Replacing the long-range repulsion in the heptatrienyl radical by a short-range lower bound

The molecule is C₇H₉, with the SMILES [CH2]C=CC=CC=C. Its seven carbons, numbered in that order, have one π orbital each, and the six bonds are 1–2–…–7. The Hamiltonian is H = −t Σ hᵢⱼ + U Σ nᵢ↑nᵢ↓ + Σ Vᵢⱼ(nᵢ − 1)(nⱼ − 1), where hᵢⱼ = Σσ (c†ᵢσ cⱼσ + h.c.) hops along a bond. Here t = 2.4 eV and U = 11.26 eV. The geometry is idealized as flat, with bonds of 1.4 Å and 120° angles; 1–2–3–4, 2–3–4–5, 3–4–5–6 and 4–5–6–7 are trans. The last sum has each pair of atoms once. At r Å apart, Vᵢⱼ is Ohno's form U/√(1 + (Ur/14.4)²) rounded to 0.01 eV, which at the shortest distances gives 7.59 eV at 1.40 Å, 5.25 eV at 2.425 Å and 3.67 eV at 3.704 Å.

E₀ is the lowest energy of this finite Pariser–Parr–Pople model with seven π electrons. How much of the repulsion can a short-range model keep, while staying below it as an operator?

Bounds are rounded outwards (lower ones down, upper ones up), and the uniform repulsion W is rounded down. Errors come from the printed numbers.

Up to one-body terms the repulsion is ½Σᵢⱼ Vᵢⱼnᵢnⱼ, with Vᵢᵢ = U. Its rows for inequivalent atoms are:
atom 1: 11.26, 7.59, 5.25, 3.67, 2.87, 2.31, 1.95
atom 2: 7.59, 11.26, 7.59, 5.25, 3.67, 2.87, 2.31
atom 3: 5.25, 7.59, 11.26, 7.59, 5.25, 3.67, 2.87
atom 4: 3.67, 5.25, 7.59, 11.26, 7.59, 5.25, 3.67

Put xᵢ = nᵢ − 1, so that Σxᵢ = 0; all eigenvalues below are on such neutral vectors. If V − W is positive semidefinite on them, dropping ½x·(V − W)x can only lower the energy. This is Onsager's argument, and it leaves the repulsion W and a one-body potential. The simpler model's ground state, tried in the full H, also gives an upper bound. A uniform on-site W can be as large as V's least eigenvalue, 2.439 eV, whose charge pattern is (0.10, −0.31, 0.49, −0.56, 0.49, −0.31, 0.10). With W = 2.43 eV, the dropped term's mean in H's numerical ground state is spread over V's eigenvectors as follows.

eigenvalue v | ⟨x²⟩ along it | ½(v − 2.43)⟨x²⟩
2.439 | 0.6308 | 0.003
2.601 | 0.5778 | 0.049
3.373 | 0.5261 | 0.248
5.012 | 0.3564 | 0.460
8.994 | 0.1686 | 0.553
16.097 | 0.0629 | 0.430

A small semidefinite program then chooses, for each of three ranges, a W that is positive semidefinite on neutral vectors and makes that mean nearly least, and V − W ⪰ 0 is checked exactly after rounding. The table has one entry of each symmetry class where some W isn't 0.

atom or pair | V | W on-site | W up to one bond | W up to two bonds
1 | 11.26 | 5.01 | 7.13 | 9.30
2 | 11.26 | 1.35 | 4.24 | 8.36
3 | 11.26 | 2.84 | 3.39 | 6.53
4 | 11.26 | 2.23 | 4.40 | 5.03
1–2 | 7.59 | 0 | 2.28 | 5.28
2–3 | 7.59 | 0 | 0.63 | 3.92
3–4 | 7.59 | 0 | 1.04 | 2.12
1–3 | 5.25 | 0 | 0 | 2.38
2–4 | 5.25 | 0 | 0 | 0.81
3–5 | 5.25 | 0 | 0 | 0.53

Each interacting model's energy is certified by Cholesky factorization in every spin sector, in about 0.3 s. The best determinant found gives −12.618 eV, which is 0.876 eV above the last row's upper bound. Errors are measured from that bound, as shares of this correlation energy.

W | largest eigenvalue of V − W | dropped term's mean in H's state | Σ⟨nᵢ↑nᵢ↓⟩ in the simpler model | E₀ ≥ | E₀ ≤ | lower bound's error
none (Hartree) | 16.10 | 4.566 | 1.69 | −19.332 | −11.995 | 666%
uniform on-site | 13.67 | 1.743 | 1.39 | −15.588 | −12.987 | 239%
on-site | 13.20 | 1.319 | 1.32 | −15.079 | −13.116 | 181%
up to one bond | 8.93 | 0.702 | 1.25 | −14.275 | −13.396 | 89%
up to two bonds | 1.11 | 0.125 | 1.18 | −13.623 | −13.491 | 15%
all of V | 0.00 | 0.000 | 1.16 | −13.495 | −13.494 | –

Cutting V off in the fluctuations x, while keeping the one-body potential, isn't safe. Taking U alone or U and the bonds' Vᵢⱼ as W leaves least eigenvalues of −8.82 and −8.98 eV in V − W, and gives energies of about −7.660 and −14.194 eV, the first of which is above E₀.